The best shape of cluster for the two-orbital Hubbard model on the square bilayer at n = 3/2

Spin-½ electrons move on an infinite two-dimensional lattice with sites A and B in each cell. Each site i also has a second orbital, labelled i′. Each cell's bonds, with the far end's cell offset in brackets, are of two types:
  α: A–A(1,0), B–B(1,0), A–A(0,1), B–B(0,1), with t = 1, t′ = 0.5
  β (between the layers): A–B, with t = 1.5, t′ = 0.75
Each site has five bonds.

  H = Σ_bonds [−t T_ij − t′ T_i′j′] + Σ_sites [U d_i + U₂ d_i′ + U′ n_i n_i′],

with T_ij = Σ_σ (c†_iσ c_jσ + h.c.), n_i = n_i↑ + n_i↓ and d_i = n_i↑ n_i↓. Here U = 2, U₂ = 2 and U′ = 2. There are n = 3/2 electrons per site, or 3 per cell, and e is the ground-state energy per site.

Which of these clusters of four sites gives the highest lower bound on e? Sites are named by position, so B10 is site B of cell (1,0).
  (a) A00 B00 A01 A11
  (b) A00 B00 A01 A10
  (c) A00 B00 A01 B10
  (d) A00 B00 A01 B01

Bounds are rounded outwards (lower ones down, upper ones up). Gaps come from the printed numbers.

Averaging a ground state over the lattice's symmetries keeps its energy and gives equivalent terms equal means. All sites are equivalent. So if a cluster operator h has the same total coefficient, for each type of term, as one cell of H − μ Σ (n_i + n_i′), then 2e − 3μ = ⟨h⟩, which is at least the lowest level λ of h over all sectors of particle number and Sᶻ. Each bound has its own best μ, and a cluster's means refer to a mixture of the lowest states of h with the right density. A cell has four α bonds and one β bond, so with the sites numbered as listed, equal weights are:
cluster | bonds | shape | weight of a bond (α, β) | of a site
(a) | α 13 34, β 12 | path | 2, 1 | 1/2
(b) | α 13 14, β 12 | star | 2, 1 | 1/2
(c) | α 13 24, β 12 | path | 2, 1 | 1/2
(d) | α 13 24, β 12 34 | 4-ring | 2, 1/2 | 1/2

Upper bounds come from trial states. Uncorrelated sites, filled at random so as to minimize just the on-site terms, have energy 1. A Hartree–Fock state in a doubled cell (local spins up to 0.11 per orbital, hardly any net spin) gives e ≤ −1.2586. Separate strips holding 3/5 of the bonds, in matrix-product states of bond dimension 50, give e ≤ −0.7978. A gap is the distance from a lower bound to −1.2586, relative to the energy 1 + 1.2586 = 2.2586 gained over the uncorrelated sites.

Each bound is at its best μ. N lists the particle numbers in one optimal mixture, with uncertified probabilities.
cluster | equal weights | optimized weights | gap | N | seconds
(a) | −4.0210 | −3.7616 | 111% | 6 | 28
(b) | −3.4001 | −3.1663 | 84% | 5 (0.074), 6 (0.851), 7 (0.075) | 12
(c) | −4.1939 | −4.1361 | 127% | 6 | 9
(d) | −3.8712 | −3.8712 | 116% | 6 | 3

Cluster (b) is best either way. More bonds do not settle it: (d) has 4, against 3 in (b). Reweighting helps (a) most, by 0.2594.

The weights of (c), at μ = 0, round to
  h = −4(T_13 + T_24)/2 − 2(T_1′3′ + T_2′4′)/2 − 1.5 T_12 − 0.75 T_1′2′ + 2.96(d_1 + d_2)/2 + 1.04(d_3 + d_4)/2 + 3.22(d_1′ + d_2′)/2 + 0.78(d_3′ + d_4′)/2 + 2.61(n_1 n_1′ + n_2 n_2′)/2 + 1.39(n_3 n_3′ + n_4 n_4′)/2 − 0.78(n_1 + n_2)/2 + 0.78(n_3 + n_4)/2 − 0.09(n_1′ + n_2′)/2 + 0.09(n_3′ + n_4′)/2.
With 0, 1, 2, … electrons the lowest levels are about 0.00, −3.05, −5.74, −6.76, −7.61, −8.05, −8.272, −7.95, −7.50, −5.43, −3.16, 0.14, 3.63, 7.55, 11.97, 17.78, 24.00. The proved minimum gives e ≥ −8.2721/2 ≥ −4.1361.

The weights of (a), at μ = 0.7, round to
  h = −2.66 T_13 − 1.34 T_34 − 1.2 T_1′3′ − 0.8 T_3′4′ − 1.5 T_12 − 0.75 T_1′2′ + 1.79 d_1 + 0.29 d_2 + 1.69 d_3 + 0.23 d_4 + 1.68 d_1′ + 0.29 d_2′ + 1.72 d_3′ + 0.31 d_4′ + 1.8 n_1 n_1′ + 0.24 n_2 n_2′ + 1.74 n_3 n_3′ + 0.22 n_4 n_4′ − 1.01 n_1 + 0.27 n_2 − 0.96 n_3 + 0.3 n_4 − 0.73 n_1′ − 0.05 n_2′ − 0.63 n_3′ + 0.01 n_4′.
The levels are about 0.00, −4.11, −7.57, −8.63, −9.41, −9.57, −9.623, −9.576, −9.40, −8.26, −6.95, −5.33, −3.59, 0.14, 4.56, 11.12, 18.40. The proved minimum gives e ≥ [−9.6232 + 0.7 × 3]/2 = −3.7616.

For (b), at μ = 1.48, h is the sum over rows of the coefficient times the average of the operators.
operators | equal share | mean at equal shares (uncertified) | optimized coefficient, rounded
d_i, total 4:
  d_1 | 1/4 | 0.23 | 3.91
  d_2 | 1/4 | 0.01 | 0
  d_3, d_4 | 1/2 | 0.03 | 0.09
d_i′, total 4:
  d_1′ | 1/4 | 0.16 | 3.06
  d_2′ | 1/4 | 0.11 | 0.01
  d_3′, d_4′ | 1/2 | 0.16 | 0.93
n_i n_i′, total 4:
  n_1 n_1′ | 1/4 | 0.78 | 3.5
  n_2 n_2′ | 1/4 | 0.23 | 0
  n_3 n_3′, n_4 n_4′ | 1/2 | 0.38 | 0.5
n_i, total −2.96:
  n_1 | 1/4 | 0.97 | −2.68
  n_2 | 1/4 | 0.23 | 0
  n_3, n_4 | 1/2 | 0.40 | −0.28
n_i′, total −2.96:
  n_1′ | 1/4 | 0.85 | −2.5
  n_2′ | 1/4 | 1.05 | 0
  n_3′, n_4′ | 1/2 | 1.05 | −0.46
The terms that leave no choice add −4(T_13 + T_14)/2 − 2(T_1′3′ + T_1′4′)/2 − 1.5 T_12 − 0.75 T_1′2′.
The levels are about 0.00, −4.84, −8.31, −9.67, −10.770, −10.774, −10.775, −10.774, −10.755, −10.69, −10.60, −10.24, −9.66, −7.16, −3.78, 2.80, 12.16. The proved minimum gives e ≥ [−10.7747 + 1.48 × 3]/2 ≥ −3.1674. A separate certificate, not shown, has less rounded coefficients, and its own minimum over all particle numbers gives −3.1663. Equal weights let ⟨n_1⟩ exceed ⟨n_2⟩ by 0.74, and the optimum brings both to about 0.83.

The gap 1.9077 of (b) splits among the terms of H by the difference of their uncertified means:
term | coefficient per site | mean in the bound | in the best trial state | part of the gap
T_ij on α bonds | −2 | 1.1981 | 0.6392 | 1.1178
T_i′j′ on α bonds | −1 | 1.1166 | 0.5574 | 0.5592
T_ij on β bonds | −0.75 | 0.9122 | 1.0197 | −0.0806
T_i′j′ on β bonds | −0.375 | 0.9261 | 0.8020 | 0.0465
d_i | 2 | 0.1469 | 0.2030 | 0.1122
d_i′ | 2 | 0.0854 | 0.0786 | −0.0136
n_i n_i′ | 2 | 0.4567 | 0.5397 | 0.1660
These approximate parts add up to 1.9075.

Two shapes can share H, each adding its own λ. Pairing (b) with (a) gains nothing at this precision. No other pair was tried.

Result: −3.1663 ≤ e ≤ −1.2586, a gap of 84%. The lower bound comes from the separate certificate for cluster (b).

With U, U₂ and U′ tripled, the optimized bounds become (a) −1.1495, (b) −0.6432, (c) −1.5472 and (d) −1.3191, so the lead is unchanged.